Energy bounds for the spin-½ Heisenberg chain with bonds from the substitution A → AAB, B → BBA

An infinite chain has spins Sₙ of length ½ (ħ = 1). A bond of type A adds 0.5 Sₙ·Sₙ₊₁ to H, and one of type B adds Sₙ·Sₙ₊₁. The letters are those of the infinite word that A → AAB, B → BBA generates. Bound the ground-state energy per site, e.

Bounds are rounded outwards (lower ones down, upper ones up). Gaps come from the printed bounds.

The word begins AABAABBBAAABAABBBABBABBA. The letter counts transform by [[2, 1], [1, 2]], with leading eigenvalue 3, so A and B have frequencies 1/2 and 1/2. Counting longer words in the substituted ones gives theirs likewise. Share each term equally among the windows of three spins that hold it. H is the sum of the windows' operators, so e is at least the mean of their lowest levels.

bonds | frequency | operator | lowest level
AA | 1/4 | 0.25 S₁·S₂ + 0.25 S₂·S₃ | −0.25
AB | 1/4 | 0.25 S₁·S₂ + 0.5 S₂·S₃ | −(3 + 2√3)/16 ≈ −0.40401
BA | 1/4 | 0.5 S₁·S₂ + 0.25 S₂·S₃ | −(3 + 2√3)/16 ≈ −0.40401
BB | 1/4 | 0.5 S₁·S₂ + 0.5 S₂·S₃ | −0.5

So e ≥ −0.3896.

On four spins equal shares give −0.4095. Shares may depend on the word, if they still add up along the chain. These optimized and rounded ones do better:

bonds | frequency | operator | lowest level
AAA | 1/12 | 0.1 S₁·S₂ + 0.3 S₂·S₃ + 0.1 S₃·S₄ | −(5 + 2√7)/40 ≈ −0.2573
AAB | 1/6 | 0.1 S₁·S₂ + 0.2 S₂·S₃ + 0.2 S₃·S₄ | −(5 + 2√7)/40 ≈ −0.2573
ABA | 1/12 | 0.2 S₁·S₂ + 0.6 S₂·S₃ + 0.2 S₃·S₄ | −(5 + 2√7)/20 ≈ −0.5146
ABB | 1/6 | 0.2 S₁·S₂ + 0.5 S₂·S₃ + 0.3 S₃·S₄ | −0.5
BAA | 1/6 | 0.2 S₁·S₂ + 0.2 S₂·S₃ + 0.1 S₃·S₄ | −(5 + 2√7)/40 ≈ −0.2573
BAB | 1/12 | 0.2 S₁·S₂ + 0.1 S₂·S₃ + 0.2 S₃·S₄ | −(5 + 2√13)/40 ≈ −0.3053
BBA | 1/6 | 0.3 S₁·S₂ + 0.5 S₂·S₃ + 0.2 S₃·S₄ | −0.5
BBB | 1/12 | 0.3 S₁·S₂ + 0.4 S₂·S₃ + 0.3 S₃·S₄ | −(5 + 2√7)/20 ≈ −0.5146

So e ≥ −0.3851.

From above, cut the chain into blocks in symmetrized ground states, so that cut bonds average to zero. For example, open blocks have ground energies −0.375 for A, −0.750 for B, −0.808 for AAA, −1.161 for AAB, −1.000 for ABA, −1.286 for ABB, −1.526 for BAB and −1.616 for BBB. Optimized cuts give e ≤ −0.291 for blocks of up to 2 spins, −0.322 for 4, −0.331 for 6, −0.334 for 8, −0.336 for 10, −0.337 for 12 and −0.338 for 14. With up to six, the main blocks are BAABA (17% of the spins), BBABB (17%) and ABBB (14%). After 6 substitutions A and B become blocks of 729 and 729 spins that tile the chain with the frequencies of A and B. On them, matrix-product states of bond dimension 16 have energies of at most −249.91 and −249.82, so the mean energy over the mean length gives e ≤ −0.3427.

In the optimized lower bounds below, each window may pass to the next any operator on their common spins, which can beat the shares printed above. A gap is the distance to −0.3427, as a fraction of |e| ≈ 0.3427.

spins | words | equal shares | gap | optimized | gap | time
3 | 4 | −0.3896 | 14% | −0.3896 | 14% | 0.07 s
4 | 8 | −0.4095 | 19% | −0.383 | 12% | 0.2 s
5 | 12 | −0.374 | 9.1% | −0.360 | 5.0% | 0.5 s
6 | 16 | −0.382 | 11% | −0.355 | 3.6% | 1 s
7 | 20 | −0.366 | 6.8% | −0.3496 | 2.0% | 3 s

Hence −0.3496 ≤ e ≤ −0.3427. The lower bound comes from the optimized windows of seven spins in this table, by a separate certificate that is not printed.